Covering a molecule with small reduced density matrices: 5 electrons in 7 orbitals of MgN at 1.79 Å

MgN, with its nuclei 1.79 Å apart along z. We keep 5 electrons in 7 atom-centred combinations of ROHF/cc-pVDZ orbitals of the doublet, and freeze the other 14. They are 1 = s(Mg), 2 = p(N→Mg), 3 = px(N), 4 = py(N), 5 = py(Mg), 6 = px(Mg), 7 = pz(Mg).

H = Σ h_pq E_pq + ½ Σ (pq|rs)(E_pq E_rs − δ_qr E_ps), where E_pq = a_p†a_q + b_p†b_q, and a and b annihilate up and down electrons. Our bounds are for this finite model, defined by these rounded integrals, with h_pq = h_qp, (pq|rs) = (qp|rs) = (rs|pq) and all others zero. Repulsion integrals under 2 were replaced by their mean field. All energies are in millihartree.
h11 = −1248, h22 = −2425, h33 = −2302, h44 = −2319, h55 = −1041, h66 = −1047, h77 = −1078, h12 = −68, h17 = −133, h27 = −85, h36 = −80, h45 = −80
(11|11) = 296, (11|22) = 252, (11|33) = 240, (11|44) = 240, (11|55) = 262, (11|66) = 262, (11|77) = 252, (22|22) = 724, (22|33) = 621, (22|44) = 628, (22|55) = 224, (22|66) = 226, (22|77) = 272, (33|33) = 667, (33|44) = 607, (33|55) = 216, (33|66) = 224, (33|77) = 265, (44|44) = 682, (44|55) = 221, (44|66) = 218, (44|77) = 266, (55|55) = 257, (55|66) = 227, (55|77) = 223, (66|66) = 257, (66|77) = 223, (77|77) = 241
(12|12) = 7, (13|13) = 3, (14|14) = 3, (15|15) = 59, (16|16) = 59, (17|17) = 44, (23|23) = 38, (24|24) = 39, (27|27) = 10, (34|34) = 34, (36|36) = 5, (37|37) = 10, (45|45) = 4, (47|47) = 10, (56|56) = 15, (57|57) = 16, (67|67) = 16
(11|12) = 12, (11|27) = 11, (11|36) = 2, (11|45) = 2, (22|12) = −18, (22|17) = 63, (33|12) = −17, (33|17) = 58, (33|27) = 4, (44|12) = −17, (44|17) = 59, (44|27) = 3, (55|12) = 8, (55|17) = 6, (55|27) = 9, (55|36) = 2, (55|45) = 2, (66|12) = 8, (66|17) = 7, (66|27) = 9, (66|36) = 2, (66|45) = 2, (77|12) = 5, (77|17) = −4, (77|27) = 7, (77|45) = 2
(12|17) = 3, (12|27) = 3, (12|36) = 3, (12|45) = 3, (13|16) = 2, (13|37) = 2, (13|67) = 6, (14|15) = 2, (14|47) = 2, (14|57) = 5, (15|24) = 8, (15|25) = 2, (15|47) = 9, (15|57) = 9, (16|23) = 8, (16|37) = 10, (16|67) = 9, (17|27) = 3, (17|36) = 8, (17|45) = 8, (23|67) = 5, (24|47) = −2, (24|57) = 5, (25|57) = 2, (26|67) = 2, (34|56) = 3, (36|45) = 3, (37|67) = 2, (47|57) = 2

We want to raise a lower bound on the energy E of the lowest doublet by treating small clusters of orbitals exactly. Which clusters should they be, and how much does it matter that they agree where they overlap? The variational 2-RDM (two-electron reduced density matrix) lower bound, or bootstrap, is a semidefinite program. Its unknowns are the one- and two-body moments (expectation values), and it minimizes ⟨H⟩ under conditions that the true state meets. The moments that it finds, the minimizer, need not be those of any state. They can be taken real, and averaged over spin rotations and the changes of orbitals' signs that leave H unchanged. For an open shell, averaging over rotations makes the program smaller but the bound weaker. We start with the sum rules ⟨N⟩ = 5, ⟨E_pq N⟩ = 5⟨E_pq⟩ and ⟨S²⟩ = ¾, and with ⟨O†O⟩ ≥ 0 for every O that removes two electrons (the P condition), adds two (Q) or moves one (G). At each step we try several further conditions, and keep the cheapest that gains at least half as much as the best.

For orbital 1, say, α1 = a1†a1, β1 = b1†b1, α1′ = 1 − α1, n1 = E11, m1 = 2 − n1, q1 = n1 − 1, S1 is its spin, and s1 and d1 project on single and double occupation. A configuration lists the number of electrons in each orbital. The upper bound comes from a trial state, here the lowest doublet eigenvector, at −6241.149. Its main configurations, with their weights rounded down, are 1112000 36.6%, 1111100 25.3%, 0211100 12.4%, 2012000 7.6%, 0212000 4.9%, 1102010 4.1%. Numbers are computed in floating point unless they are called proved. Proved bounds are rounded outwards. Unproved energies and gains can be off by 1 in their last digit, as we round them so that they add up. Working uses the printed numbers, an expectation value given without working uses the unrounded moments, and a 0 may be a small number rounded.

Step 1. P, Q and G give −6259.910, which leaves a gap of 18.761. We show a few of the moments, rounded, in units of 10⁻³. We mostly pick ones that differ a lot from the trial state's, or that a test below depends on.
moment | meaning | trial state | minimizer
q1 | excess electrons in s(Mg) | −138 | −66
q3 | excess electrons in px(N) | −84 | 202
q4 | excess electrons in py(N) | 550 | 204
s2 | p(N→Mg) singly occupied | 685 | 713
E63 | an electron from px(N) to px(Mg) | 256 | 440
E21m1 | an electron from s(Mg) to p(N→Mg), times holes in s(Mg) | 494 | 444
E21q3 | an electron from s(Mg) to p(N→Mg), times excess electrons in px(N) | −68 | 179
Against the trial state, the minimizer changes the terms of H that move no electrons by −33.51. Among the others, it saves most on moving an electron from px(N) to px(Mg) (−29.39).

Erdahl's T1 condition is ⟨O†O + OO†⟩ ≥ 0 for any sum O of products of three annihilators. The three-body terms cancel. T2 is like T1, but for products of a creator followed by two annihilators. The negative eigenvalues of the whole T1 matrix, over spin orbitals, add up to −417 in those units, with most weight on products of the orbitals 125 (11%), 126 (10%), 122 (7%) and 445 (7%). Those of T2 add up to −1301, led by 1†12 (7%), 2†12 (5%), 4†12 (4%) and 3†12 (3%).

To find the numbered tests, we scan thousands of simple inequalities at the minimizer, and pick a few that it breaks, favouring short ones with a large estimated gain.

(1) X = q1 + q2 + n7, the electrons in s(Mg), p(N→Mg) and pz(Mg) less 2, takes integer values, so X² ≥ X.
⟨X⟩ = ⟨q1 + q2 + n7⟩ = −66 + 128 + 30 = 92
⟨X²⟩ = ⟨2 + n7 − s1 − s2 + 2 d7 + 2 q1q2 + 2 q1n7 + 2 q2n7⟩ = 2000 + 30 − 688 − 713 + 2(5) + 2(−281) + 2(−19) + 2(−5) = 29
⟨½X(X − 1)⟩ = ½(29) − ½(92) = −31.5, which is impossible. The trial state gives 7.7.

(2) This tests the amplitude for moving an electron from s(Mg) to p(N→Mg) with the T2 operators u = b1†a1a2, v = b2†a1a2 and w = b3†a2a3, writing (u,v) for ⟨u†v + vu†⟩.
(u,u) = ⟨α1β1′α2 + α1′β1α2′⟩ = ⟨½ s1 + ⅔ S1·S2⟩ = ½(688) + ⅔(−479) ≈ 24.7
(v,v) = ⟨α1α2β2′ + α1′α2′β2⟩ = ⟨½ s2 + ⅔ S1·S2⟩ = ½(713) + ⅔(−479) ≈ 37
(w,w) = ⟨α2α3β3′ + α2′α3′β3⟩ = ⟨½ s3 + ⅔ S2·S3⟩ = ½(723) + ⅔(109) ≈ 434
(u,v) = ⟨b2†b1 − b2†b1α1 − b2†b1α2⟩ = ⟨−½ E21n2 + ½ E21m1⟩ = −½(490) + ½(444) = −23
(u,w) = ⟨a1†b3†b1a3⟩ = ⟨−⅔ S1·S3⟩ = −⅔(−147) = 98
(v,w) = ⟨a3†b2†b3a1⟩ = ⟨⅙ E21 + ⅙ E21q3 + ⅓ E31E23⟩ = ⅙(755) + ⅙(179) + ⅓(−424) ≈ 14.3
For O = 4u + 2v − w, (O,O) = 16(24.7) + 4(37) + 434 + 16(−23) − 8(98) − 4(14.3) = −232, which is impossible. The trial state gives 329.

We can ask that a few orbitals have a positive reduced density matrix, with only the electron numbers and spins that the other orbitals can complete. Its higher moments are new unknowns, shared with any other condition on those orbitals.
A condition's cost is its number of Lagrange multipliers: one for an equation or inequality, and r(r + 1)/2 for each spin block with r rows, which makes 3724 for P, Q and G. Its least eigenvalue is that of its matrix at the current minimizer, in the moments' units, with a row for each distinct product of operators. Its gain is the rise in the bound when we add it and solve again. A density matrix has a row for each allowed state. Higher moments are chosen to make the least eigenvalue as large as possible, even where kept conditions share them.
We rank the small sets of orbitals by an estimate of their gain, and try the leading ones and a few others. Once we have kept two sets of four orbitals, we rank only sets of three, and try a set of four only if a test points to it or it was a runner-up in the last step.
condition | cost | least eigenvalue | gain
density matrix of {1,2,3} | 104 | −1.3 | 0.693
density matrix of {1,2,4} | 104 | −1.3 | 0.668
density matrix of {1,2,7} | 104 | −1.3 | 0.797
density matrix of {2,3,5} | 104 | 0.69 | 0.000
density matrix of {1,2,3,4} | 847 | −0.82 | 4.316
density matrix of {3,4,5,6} | 847 | −0.62 | 5.566
We keep the density matrix of {3,4,5,6}, and the gap falls to 13.195.

T2′ extends T2 by letting each of its two squares add its own single annihilators, on any of the same orbitals, to O. Braces limit O to some orbitals. Doublet or quartet limits O to that spin. An independent density matrix keeps its higher moments to itself, which matters only if it has two or more orbitals in common with another. Three-positivity is ⟨O†O⟩ ≥ 0 for every O with terms of degree one and three, with the three-body moments as new unknowns.
How much of that density matrix was needed? Each of these follows from it, and is tried in its place.
condition | cost | least eigenvalue | gain | part of its gain
T1 on {3,4,5,6} | 220 | −20 | 1.532 | 28%
quartet T2 on {3,4,5,6} | 300 | −6.4 | 0.591 | 11%
density matrices of {3,4,5}, {3,4,6}, {3,5,6} and {4,5,6} | 416 | −0.81 | 1.936 | 35%
independent density matrices of {3,4,5}, {3,4,6}, {3,5,6} and {4,5,6} | 416 | – | 1.532 | 28%
T2′ on {3,4,5,6} | 2928 | −6.4 | 0.800 | 14%
T1 on {3,4,5,6} plus T2′ on {3,4,5,6} | 3148 | – | 2.125 | 38%
three-positivity on {3,4,5,6} | 5732 | −13 | 4.311 | 77%

Step 2.
moment | meaning | trial state | minimizer
q3 | excess electrons in px(N) | −84 | 194
q4 | excess electrons in py(N) | 550 | 241
E63 | an electron from px(N) to px(Mg) | 256 | 430
E21m1 | an electron from s(Mg) to p(N→Mg), times holes in s(Mg) | 494 | 445
E21q3 | an electron from s(Mg) to p(N→Mg), times excess electrons in px(N) | −68 | 196

(3) This tests the amplitude for moving an electron from s(Mg) to p(N→Mg) with the T2 operators u = b1†a1a2, v = b2†a1a2 and w = b3†a2a3.
(u,u) = ⟨α1β1′α2 + α1′β1α2′⟩ = ⟨½ s1 + ⅔ S1·S2⟩ = ½(680) + ⅔(−481) ≈ 19.3
(v,v) = ⟨α1α2β2′ + α1′α2′β2⟩ = ⟨½ s2 + ⅔ S1·S2⟩ = ½(670) + ⅔(−481) ≈ 14.3
(w,w) = ⟨α2α3β3′ + α2′α3′β3⟩ = ⟨½ s3 + ⅔ S2·S3⟩ = ½(706) + ⅔(94) ≈ 416
(u,v) = ⟨b2†b1 − b2†b1α1 − b2†b1α2⟩ = ⟨−½ E21n2 + ½ E21m1⟩ = −½(479) + ½(445) = −17
(u,w) = ⟨a1†b3†b1a3⟩ = ⟨−⅔ S1·S3⟩ = −⅔(−131) ≈ 87
(v,w) = ⟨a3†b2†b3a1⟩ = ⟨⅙ E21 + ⅙ E21q3 + ⅓ E31E23⟩ = ⅙(772) + ⅙(196) + ⅓(−419) ≈ 21.7
For O = 4u + 3v − w, (O,O) = 16(19.3) + 9(14.3) + 416 + 24(−17) − 8(87) − 6(21.7) ≈ −381, which is impossible. The trial state gives 441.

condition | cost | least eigenvalue | gain if independent | gain
density matrix of {1,2,3} | 104 | −1.5 | – | 0.421
density matrix of {1,2,4} | 104 | −1.3 | – | 0.374
density matrix of {1,2,5} | 104 | −0.37 | – | 0.050
density matrix of {1,2,7} | 104 | −0.17 | – | 0.088
density matrix of {2,3,4} | 104 | 0.90 | 0.000 | 0.000
density matrix of {1,2,3,4} | 847 | −0.85 | 3.135 | 3.275
density matrix of {1,2,3,5} | 847 | −0.55 | 0.530 | 0.534
We keep the density matrix of {1,2,3,4}, and the gap falls to 9.920.

Step 3. The unit is now 10⁻⁴.
moment | meaning | trial state | minimizer
q3 | excess electrons in px(N) | −841 | 2078
q4 | excess electrons in py(N) | 5496 | 2432
S3·S6 | spin correlation of px(N) and px(Mg) | 0 | −1277
E63 | an electron from px(N) to px(Mg) | 2557 | 4568
E71 | an electron from s(Mg) to pz(Mg) | −425 | −612

The negative eigenvalues of T1 add up to −469, led by 445 (12%), 122 (9%), 226 (6%) and 133 (6%). Those of T2 add up to −1928, led by 1†12 (5%), 7†17 (4%), 5†45 (4%) and 7†47 (3%).

condition | cost | least eigenvalue | gain if independent | gain
density matrix of {1,2,5} | 104 | 1.6 | 0.000 | 0.000
density matrix of {1,2,6} | 104 | 1.6 | 0.000 | 0.000
density matrix of {1,2,7} | 104 | −1.3 | 0.071 | 0.574
density matrix of {1,5,6} | 104 | 2.4 | 0.000 | 0.000
The last addition has raised the gain of the density matrix of {1,2,7} from 0.088 to 0.574. We keep the density matrix of {1,2,7}, and the gap falls to 9.346.

In one more step we solve with 4 conditions, but find none that narrows the gap, so we stop.

These three additions cost 1798. Leaving out each addition in turn would lose 4.786, 3.761 and 0.574. For comparison, P, Q and G would leave 14.139 with the density matrices of all triples at a cost of 3640, or 14.849 with all of T1 at a cost of 6958, or 4.607 with all of T2′ at a cost of 74781.

For the member of the multiplet with Sz = S, which S₊ annihilates, instead of the average over rotations, P, Q and G alone would cost 10675 and leave an energy gap of 9.923.

For the conditions that we kept, the Lagrange multipliers write H as a constant plus terms with nonnegative expectation values (a sum-of-squares certificate, too long to print). Rounding them and the trial state, checking in exact arithmetic and rounding the result outwards proves −6250.495 ≤ E ≤ −6241.148.
Evaluating the certificate in the trial state shows where the remaining gap is, rounded so as to add up: 1.907 in P, 0.368 in Q, 3.722 in G, 1.725 in the density matrix of {3,4,5,6}, 1.468 in the density matrix of {1,2,3,4} and 0.156 in the density matrix of {1,2,7}.